Weighted clusters for a compass–Heisenberg-type model on the square-octagon lattice, K = (−1, −1), J = 1

Spins 1/2 with Pauli matrices σ = (X, Y, Z) sit on the infinite square-octagon lattice (4.8²). Its 2D cell has four sites (A1 to A4), and A4(1,0) is A4 shifted by (1,0) cells. Each cell's six bonds form two symmetry classes:
class 1, K₁ = −1: x-bonds A1–A2, A3–A4; y-bonds A1–A4, A2–A3 (making squares)
class 2, K₂ = −1: x-bond A2–A4(1,0); y-bond A1–A3(0,−1) (making dimers)
H = Σ K σᵞᵢσᵞⱼ + J Σ σᵢ·σⱼ counts each bond once, with J = 1. Here γ is the bond's own axis. Bound the ground-state energy per site, e.

Bounds are rounded outwards (lower ones down, upper ones up), and a tiny safety margin can shift even round values. Unless stated otherwise, gaps and percentages come from the printed numbers.

Let k₁, k₂ be the means of ⟨σᵞσᵞ⟩ over each class and c₁, c₂ those of ⟨σ·σ⟩ over each class. Then e = −k₁ − 0.5 k₂ + c₁ + 0.5 c₂. A symmetry that permutes the bonds' axes permutes X, Y and Z with them, by a rotation that includes time reversal if the permutation is odd. One bond is diagonal in Bell states, with levels −2, 2, 0, 0. Term by term, e ≥ −(3/2) × 2 = −3.0000.

Any state bounds e from above. These repeat a unit along the given cell vectors, perhaps with commuting or disjoint gates on top, so that interval arithmetic can evaluate them on the infinite lattice.
optimized unit | repeated by | e ≤
eight unentangled spins | (1,1) (1,−1) | −1.5 + 10⁻⁶
eight spins with 12 commuting gates exp(−iθSᶻSᶻ), one a bond, in local axes | (1,1) (1,−1) | −1.6726
one 16-site cluster | (2,0) (0,2) | −1.6580
one 16-site cluster joined by three 4-site gates | (2,0) (0,2) | −1.6878

For Anderson's cluster bound, spread one cell's total couplings, −4 for k₁, −2 for k₂, 4 for c₁ and 2 for c₂, over the matching terms in a cluster, to make an operator W. Averaged over its symmetry copies, ⟨W⟩ = 4e in the ground state, so e ≥ λ/4 for its lowest eigenvalue λ. The weights can be tuned, and other terms added with weights that cancel over equivalent places, since neither changes that average. These are five of 46 clusters tried with tuned weights, each the best trade-off of bound and simplicity in its size range, except III, picked as a weaker contrast:
I, A1 with its three neighbours and one further site: A1, A3(0,−1), A2, A4, A3
II, A1 with its three neighbours and three further sites: A1, A3(0,−1), A2, A4, A3, A2(−1,0), A4(1,0)
III, an octagon: A1, A2, A4(1,0), A1(1,0), A3(1,−1), A4(1,−1), A2(0,−1), A3(0,−1)
IV, A1 with its three neighbours and five further sites: A1, A3(0,−1), A2, A4, A3, A2(−1,0), A2(0,−1), A4(0,−1), A4(1,0)
V, A1 with its three neighbours and seven further sites: A1, A3(0,−1), A2, A4, A3, A2(−1,0), A2(0,−1), A4(0,−1), A4(1,0), A1(0,−1), A2(−1,−1)

The table has certified lower bounds on e, with the number of free weights in brackets. The gap is from a row's best bound to the best trial state's energy, relative to that energy's magnitude, 1.6878.
cluster | sites | bonds by class | equal weights | tuned weights | added pair terms | added four-site terms | gap | seconds
I | 5 | 4+1 | −1.9121 | −1.8102 (6) | −1.7769 (15) | −1.7726 (27) | 5.0% | 0.2
II | 7 | 4+3 | −1.7638 | −1.7527 (10) | −1.7425 (44) | not run | 3.2% | 0.6
III | 8 | 4+4 | −2.1121 | none free | none free | none free | 25% | 0.1
IV | 9 | 6+3 | −1.7791 | −1.7307 (14) | −1.7091 (64) | not run | 1.3% | 7
V | 11 | 8+4 | −1.7760 | −1.7196 (20) | −1.6983 (112) | not run | 0.62% | 45
On V, tuned weights close 64% of the gap from −1.7760 and added pair terms 24%. The 7 sites of II beat the 8 of III by 0.3696.

Number the sites of IV from 1 to 9. Each row's terms share its weight evenly.
for | terms | equal weight | mean in a ground state of that W | tuned weight
k₁ | 1–3 | −2/3 | −0.239 | −2.54
k₁ | 1–4 | −2/3 | −0.252 | −1.78
k₁ | 2–7 | −2/3 | −0.409 | 0.16
k₁ | 2–8 | −2/3 | −0.419 | −0.06
k₁ | 3–5 | −2/3 | −0.316 | 0.02
k₁ | 4–5 | −2/3 | −0.297 | 0.2
k₂ | 1–2 | −2/3 | −0.197 | −1.67
k₂ | 3–9 | −2/3 | −0.435 | 0.25
k₂ | 4–6 | −2/3 | −0.426 | −0.58
c₁ | 1–3 | 2/3 | −1.305 | 1.78
c₁ | 1–4 | 2/3 | −1.284 | 1.46
c₁ | 2–7 | 2/3 | −1.713 | 0.13
c₁ | 2–8 | 2/3 | −1.692 | 0.22
c₁ | 3–5 | 2/3 | −1.429 | 0.22
c₁ | 4–5 | 2/3 | −1.464 | 0.19
c₂ | 1–2 | 2/3 | −1.196 | 1.38
c₂ | 3–9 | 2/3 | −1.794 | 0.11
c₂ | 4–6 | 2/3 | −1.785 | 0.51
Equal weights let c₁ be −1.713 on 2–7 but −1.284 on the equivalent 1–4. Tuning gives these two terms the weights 0.13 and 1.5, and both means become −1.453 in a mixture of the tuned W's lowest states. With these rounded weights, interval Cholesky factorization proves W ≥ −6.9228, so e ≥ −1.7307.

That optimum still tells apart operators that the lattice makes equivalent. Added terms equalize the sets (a), (b) and (c) in turn, each the best of up to four tried, using eight of the 50 further free weights.
set | added terms | mean just before its turn | weight
(a) | Z₁Z₇ | 0.758 | −0.12
(a) | Z₁Z₉ | 0.761 | −0.07
(a) | Z₂Z₄ | 0.717 | −0.25
(a) | Z₅Z₆ | 0.827 | 0.44
(b) | Z₁Z₅ | 0.754 | 0.01
(b) | Z₃Z₄ | 0.741 | −0.42
(b) | Z₇Z₈ | 0.852 | 0.41
(c) | Z₁Z₆ | 0.732 | −0.27
(c) | Z₁Z₈ | 0.741 | −0.01
(c) | Z₂Z₃ | 0.740 | −0.18
(c) | Z₅Z₉ | 0.780 | 0.46
The 18 earlier weights are now −1.24, −0.48, −0.38, −0.52, −1.1, −0.28, −1.1, −0.63, −0.27, 1.24, 0.83, 0.39, 0.46, 0.76, 0.32, 1.07, 0.58, 0.35. With this rounding, W ≥ −6.8492, so e ≥ −1.7123, a gain of 0.0184. With unrounded weights, the three steps bring 55%, 33% and 12% of the gain. The table's −1.7091 comes from a separate certificate, with all 64 free weights tuned to seven decimals.

The best lower bound is the table's entry for V with added pair terms, whose certificate isn't printed. So −1.6983 ≤ e ≤ −1.6878, which is 0.1878 to 0.1983 below the unentangled state's −1.5. Diagonalizing 16 sites with periods (2,0) (0,2) gives an uncertified −1.6921.
uncertified mean | optimum of cluster V | best trial state | difference × coefficient in e
k₁ | −0.2717 | −0.2472 | −0.0245
k₂ | −0.2514 | −0.2250 | −0.0132
c₁ | −1.4107 | −1.3811 | 0.0296
c₂ | −1.3698 | −1.3330 | 0.0184
The last column adds up to 0.0103, which differs from cluster V's gap of 0.0105 owing to rounding.

Retuning cluster V, without added terms, at other values of J gives these bounds, beside its uncertified means:
J | e ≥ | k₁ | k₂ | c₁ | c₂
0.25 | −0.8197 | 0.59 | 0.66 | 0.22 | 0.35
0.5 | −0.7501 | 0.34 | 0.34 | −0.33 | −0.33
0.75 | −1.2002 | −0.19 | −0.19 | −1.32 | −1.33
1.25 | −2.2676 | −0.36 | −0.32 | −1.51 | −1.43
1.5 | −2.8294 | −0.40 | −0.35 | −1.54 | −1.44
2 | −3.9725 | −0.44 | −0.38 | −1.58 | −1.45
Used as a trial state at another J, the original ground state has energy e + (c₁ + 0.5 c₂)(J − 1), which can't be below that row's bound. Since e ≤ −1.6878, J = 1.5 gives c₁ + 0.5 c₂ ≥ (−2.8294 + 1.6878)/0.5 ≥ −2.284 and J = 0.75 gives c₁ + 0.5 c₂ ≤ (−1.2002 + 1.6878)/(−0.25) ≤ −1.950.